CO₃²⁹⁺ as an even chain: a lower bound from the local energy of a combination of Slater functions

An electron moves around these fixed nuclei, with positions (x, y, z) in bohr:
  1: charge 6 at (0, 0, −0.351)
  2: charge 8 at (0, 0, −0.151)
  3: charge 8 at (0, 0, 0.049)
  4: charge 8 at (0, 0, 0.249)
E is the ground-state energy. In atomic units, without the constant repulsion between the nuclei, H = −∇²/2 + V, where V is the sum over the nuclei of −(charge)/(distance from the nucleus). Write Δ for ∇².
A variational calculation with many Gaussians gives E ≈ −128.6 (computed). The task is to prove a lower bound without a basis set.

Terms that are alike share a coefficient, and are written as sums:
  Σ is over all the nuclei
  Σ_A is over nucleus 1
  Σ_B is over nucleus 2
  Σ_C is over nucleus 3
  Σ_D is over nucleus 4
  Σ_K is over the pair (1, 2), 0.20 apart
  Σ_L is over the pair (2, 3), 0.20 apart
  Σ_M is over the pair (3, 4), 0.20 apart
Inside a sum, a is the electron's distance from the first nucleus and b from the second. So |∇a| = 1 and Δa = 2/a, and c = ∇a·∇b is the cosine of the angle between the directions to the two nuclei. Also r² = x² + y² + z².

For a positive function P, which may have cusps but no kink across a surface, the local energy of φ = P is
  W = Hφ/φ = V − ΔP/(2P).
For any state ψ, integration by parts gives ⟨ψ|H − W|ψ⟩ = ∫|∇ψ − ψ∇φ/φ|²/2 ≥ 0, so E ≥ inf W (Barta's inequality). If P is a linear combination of fixed functions, W ≥ a given bound is one linear constraint on the coefficients for each point, so the best bound comes from linear programs, and needs no integrals. Only a few constraints are active. Adding a multiple of f to P changes W at the rate ((V − W)f − Δf/2)/P. The sum of these rates, weighted by the active constraints' Lagrange multipliers, is the rate at which the best bound starts to change, so it gives the coefficient's sign. The exception is an f that outgrows P far away, as a negative coefficient would then make P negative. Limits are for ε → 0⁺. Where W diverges, the constraint is that its leading coefficient is not negative, and the rates are those of that coefficient. The rates use the printed coefficients. Multipliers and optimized values are only computed. The multipliers add up to 1, apart from those where W diverges, and negligible ones are left out. “Proved” means that P > 0 and W ≥ the bound were verified for all configurations by interval arithmetic on boxes, with 1/r as a coordinate far away, and with each pole bounded through its coefficient. Proved bounds are rounded down, and the gaps and their percentages come from the bounds and E as printed.

Far away, W tends to −k²/2 if P falls off as exp(−kr), so the bound can only approach E if k ≤ √(−2E) ≈ 16.0. Start with equal orbitals on all the nuclei, P = Σ(exp(−15a)). At a nucleus, W has a pole with coefficient 15/P minus the charge. For one nucleus of each kind:
  nucleus 1: P ≈ 1.052, coefficient 8.259
  nucleus 2: P ≈ 1.102, coefficient 5.612
  nucleus 3: P ≈ 1.102, coefficient 5.612
  nucleus 4: P ≈ 1.052, coefficient 6.259
No pole is negative, and E ≥ −174 is proved, which leaves a gap of 45 to the computed E. W is lowest at (0, 0, −0.05), 0.099 from nucleus 3, which is constraint (1).

Each new term comes from a scan of simple ones, with exponents and constants sized from the variational calculation. Every candidate in turn is added, with all the coefficients roughly optimized, and is set aside if that fails or makes them very large. One of the rest is picked by how close its bound comes to the computed E, with a penalty for a long formula. The other candidates shown are sampled afterwards, favouring those that gain, but leaving out any that beat it or nearly tie. Pairs of the candidates shown are tried too, though some may be skipped. A pair is kept only if it looks clearly better than those tried that include the term picked and have no tiny coefficient. The search also tries dropping a term that it added earlier. These tries are reported only when they are adopted.

Round 1. About 120 candidates are tried for a term βf, including these:
  f = Σ_B(a² exp(−15a)), Δf = Σ_B((6 − 90a + 225a²) exp(−15a)). It outgrows P far away, so β ≥ 0.
  f = Σ_L(ab exp(−10a − 10b)), Δf = Σ_L((2a/b + 2b/a − 20a(2 + c) − 20b(2 + c) + 2c + 200ab(1 + c)) exp(−10a − 10b)).
  f = Σ_L((a² − b²) exp(−20a)), Δf = Σ_L((−120a + 40b²/a + 400a² − 400b² + 80bc) exp(−20a)).
  f = Σ_C(exp(−20a)), Δf = Σ_C((400 − 40/a) exp(−20a)).
  f = Σ_L(exp(−15a − 7.5b)), Δf = Σ_L((−30/a − 15/b + 281.25 + 225c) exp(−15a − 7.5b)).
  f = Σ_A(a exp(−15a)), Δf = Σ_A((2/a − 60 + 225a) exp(−15a)). It outgrows P far away, so β ≥ 0.
  f = Σ_M(exp(−15a)/(0.1 + b)), Δf = Σ_M((−30/(a(0.1 + b)) + 225/(0.1 + b) − 2/(b(0.1 + b)²) + 30c/(0.1 + b)² + 2/(0.1 + b)³) exp(−15a)).
With all the coefficients optimized again:
  f | rate at (1) | best β | bound
  Σ_B(a² exp(−15a)) | 0.029 | no gain (meaning under about 1% of what is left to gain)
  Σ_L(ab exp(−10a − 10b)) | 0.19 | 160 | −160
  Σ_L((a² − b²) exp(−20a)) | 2.3 | 4.6 | −164
  Σ_C(exp(−20a)) | −9.1 | −0.52 | −169
  Σ_L(exp(−15a − 7.5b)) | 36 | 0.64 | −166
  Σ_A(a exp(−15a)) | −0.40 | no gain
  Σ_M(exp(−15a)/(0.1 + b)) | −35 | −0.030 | −173
Keep Σ_L(ab exp(−10a − 10b)), so that P = Σ(exp(−15a)) + β Σ_L(ab exp(−10a − 10b)).
With β = 160, E ≥ −161 is proved, which leaves a gap of 32.
At the optimum, the active constraints are:
  (1) (0, 0, 0.15), 0.099 from nucleus 4: multiplier 0.93
  (2) (0, 0, 0), 0.049 from nucleus 3: multiplier 0.07

Round 2. About 120 candidates are tried for a term γf, including these:
  f = Σ_A(a exp(−15a)). It outgrows P far away, so γ ≥ 0.
  f = Σ_C(a exp(−15a)), Δf = Σ_C((2/a − 60 + 225a) exp(−15a)). It outgrows P far away, so γ ≥ 0.
  f = Σ_M(exp(−12a − 3b)), Δf = Σ_M((−24/a − 6/b + 153 + 72c) exp(−12a − 3b)).
  f = Σ_L((a − b) exp(−15a)), Δf = Σ_L((2/a − 2/b − 60 + 30b/a + 225a − 225b + 30c) exp(−15a)).
  f = Σ_M(exp(−7.5a − 7.5b)/(a + b)), Δf = Σ_M((−15/(a(a + b)) − 15/(b(a + b)) + 112.5(1 + c)/(a + b) − 2/(a(a + b)²) − 2/(b(a + b)²) + 30(1 + c)/(a + b)² + 4(1 + c)/(a + b)³) exp(−7.5a − 7.5b)).
  f = Σ_K(exp(−10a − 10b)), Δf = Σ_K((−20/a − 20/b + 200 + 200c) exp(−10a − 10b)).
With all the coefficients optimized again:
  f | rates at (1), (2) | weighted sum | best γ | bound
  Σ_A(a exp(−15a)) | −0.047, −0.33 | −0.067 | no gain
  Σ_C(a exp(−15a)) | 2.0, −0.66 | 1.8 | 2.8 | −156
  Σ_M(exp(−12a − 3b)) | 29, 13 | 28 | 0.15 | −157
  Σ_L((a − b) exp(−15a)) | −0.273, 4.27 | 0.045 | no gain
  Σ_M(exp(−7.5a − 7.5b)/(a + b)) | 430, −46 | 400 | 0.0086 | −157
  Σ_K(exp(−10a − 10b)) | −0.11, −1.8 | −0.23 | no gain
Keep Σ_C(a exp(−15a)), so that P = Σ(exp(−15a)) + β Σ_L(ab exp(−10a − 10b)) + γ Σ_C(a exp(−15a)).
With γ = 3 and β = 100, E ≥ −157 is proved, which leaves a gap of 28.
At the optimum, the active constraints are:
  (1) (0, 0, −0.082), 0.069 from nucleus 2: multiplier 0.89
  (2) (0, 0, 0.15), 0.099 from nucleus 4: multiplier 0.11

Round 3. So far k = 15. Try other values in P = Σ(exp(−ka)) + β Σ_L(ab exp(−10a − 10b)) + γ Σ_C(a exp(−ka)), optimizing the coefficients for each:
  k = 11: −160.9
  k = 12: −158.5
  k = 13: −156.5
  k = 15: −156.1
  k = 16: −157.1
So k stays at 15.

Round 4. About 120 candidates are tried for a term δf, including these:
  f = Σ_M(exp(−20a − 20b)), Δf = Σ_M((−40/a − 40/b + 800 + 800c) exp(−20a − 20b)).
  f = Σ_B(a² exp(−15a)). It outgrows P far away, so δ ≥ 0.
  f = Σ_D(a exp(−15a)), Δf = Σ_D((2/a − 60 + 225a) exp(−15a)).
  f = Σ_L(exp(−20a − 20b)), Δf = Σ_L((−40/a − 40/b + 800 + 800c) exp(−20a − 20b)).
With all the coefficients optimized again:
  f | rates at (1), (2) | weighted sum | best δ | bound
  Σ_M(exp(−20a − 20b)) | −0.091, 11 | 1.1 | 0.28 | −155.7
  Σ_B(a² exp(−15a)) | −0.38, −0.067 | −0.35 | no gain
  Σ_D(a exp(−15a)) | −0.33, 1.8 | −0.096 | no gain
  Σ_L(exp(−20a − 20b)) | 9.8, −0.32 | 8.7 | 2.0 | −152.6
Keep Σ_L(exp(−20a − 20b)), so that P = Σ(exp(−15a)) + β Σ_L(ab exp(−10a − 10b)) + γ Σ_C(a exp(−15a)) + δ Σ_L(exp(−20a − 20b)).
With δ = 2, γ = 6 and β = 20, E ≥ −153 is proved, which leaves a gap of 24.
At the optimum, the active constraints are:
  (1) (0, 0, 0.154), 0.095 from nucleus 4: multiplier 0.84
  (2) (0.077, 0, −0.078), 0.11 from nucleus 2: multiplier 0.16
  (3) (ε, 0, 0.049), on nucleus 3: the coefficient of 1/ε in W, multiplier 1.4

Round 5. About 120 candidates are tried for a term ηf, including these:
  f = Σ_M(exp(−10a − 10b)), Δf = Σ_M((−20/a − 20/b + 200 + 200c) exp(−10a − 10b)).
  f = Σ_M((a + b) exp(−7.5a − 7.5b)), Δf = Σ_M((2/a − 15(a + b)/a + 2/b − 15(a + b)/b − 30(1 + c) + 112.5(1 + c)(a + b)) exp(−7.5a − 7.5b)).
  f = Σ_B(a² exp(−20a)), Δf = Σ_B((6 − 120a + 400a²) exp(−20a)).
  f = Σ_M((b − a) exp(−15b)), Δf = Σ_M((−2/a + 2/b − 60 + 30a/b − 225a + 225b + 30c) exp(−15b)).
With all the coefficients optimized again:
  f | rates at (1), (2), (3) | weighted sum | best η | bound
  Σ_M(exp(−10a − 10b)) | 35, −2.0, 0.23 | 29 | 0.65 | −146.0
  Σ_M((a + b) exp(−7.5a − 7.5b)) | 0.32, −0.49, −0.22 | −0.12 | no gain
  Σ_B(a² exp(−20a)) | −0.0283, 0.225, −0.00519 | 0.0050 | 84 | −152.2
  Σ_M((b − a) exp(−15b)) | 12, −0.17, −0.027 | 10 | 1.3 | −145.7
Keep Σ_M((b − a) exp(−15b)), so that P = Σ(exp(−15a)) + β Σ_L(ab exp(−10a − 10b)) + γ Σ_C(a exp(−15a)) + δ Σ_L(exp(−20a − 20b)) + η Σ_M((b − a) exp(−15b)).
With η = 2, δ = 2, γ = 0 and β = 170, E ≥ −145.9 is proved, which leaves a gap of 17.

Round 6. The term Σ_C(a exp(−15a)) now adds little, as the others alone can reach −145.7.
Drop it, so that P = Σ(exp(−15a)) + β Σ_L(ab exp(−10a − 10b)) + δ Σ_L(exp(−20a − 20b)) + η Σ_M((b − a) exp(−15b)).
With η = 2, δ = 2 and β = 170, E ≥ −145.9 is proved, which leaves a gap of 17.

Round 7. About 120 candidates are tried for a term γf, including these:
  f = Σ_K(ab exp(−7.5a − 7.5b)), Δf = Σ_K((2a/b + 2b/a − 15a(2 + c) − 15b(2 + c) + 2c + 112.5ab(1 + c)) exp(−7.5a − 7.5b)). It outgrows P far away, so γ ≥ 0.
  f = Σ_L(b² exp(−15a)), Δf = Σ_L((6 − 30b²/a + 225b² − 60bc) exp(−15a)). It outgrows P far away, so γ ≥ 0.
  f = Σ_K(exp(−15a − 7.5b)), Δf = Σ_K((−30/a − 15/b + 281.25 + 225c) exp(−15a − 7.5b)).
  f = Σ_A(exp(−15a)/(0.1 + a)), Δf = Σ_A((−30/(a(0.1 + a)) + 225/(0.1 + a) − 2/(a(0.1 + a)²) + 30/(0.1 + a)² + 2/(0.1 + a)³) exp(−15a)).
With all the coefficients optimized again:
  f | best γ | bound
  Σ_K(ab exp(−7.5a − 7.5b)) | no gain
  Σ_L(b² exp(−15a)) | 1.7 | −142.1
  Σ_K(exp(−15a − 7.5b)) | 0.23 | −142.9
  Σ_A(exp(−15a)/(0.1 + a)) | −0.045 | −142.8
Keep Σ_L(b² exp(−15a)), so that P = Σ(exp(−15a)) + β Σ_L(ab exp(−10a − 10b)) + δ Σ_L(exp(−20a − 20b)) + η Σ_M((b − a) exp(−15b)) + γ Σ_L(b² exp(−15a)).
With γ = 2, η = 2, δ = 4 and β = 150, E ≥ −142.4 is proved, which leaves a gap of 14.

In all, P = Σ(exp(−15a)) + 150 Σ_L(ab exp(−10a − 10b)) + 4 Σ_L(exp(−20a − 20b)) + 2 Σ_M((b − a) exp(−15b)) + 2 Σ_L(b² exp(−15a))
gives E ≥ −142.4. The gap is 11% of the binding energy, −E.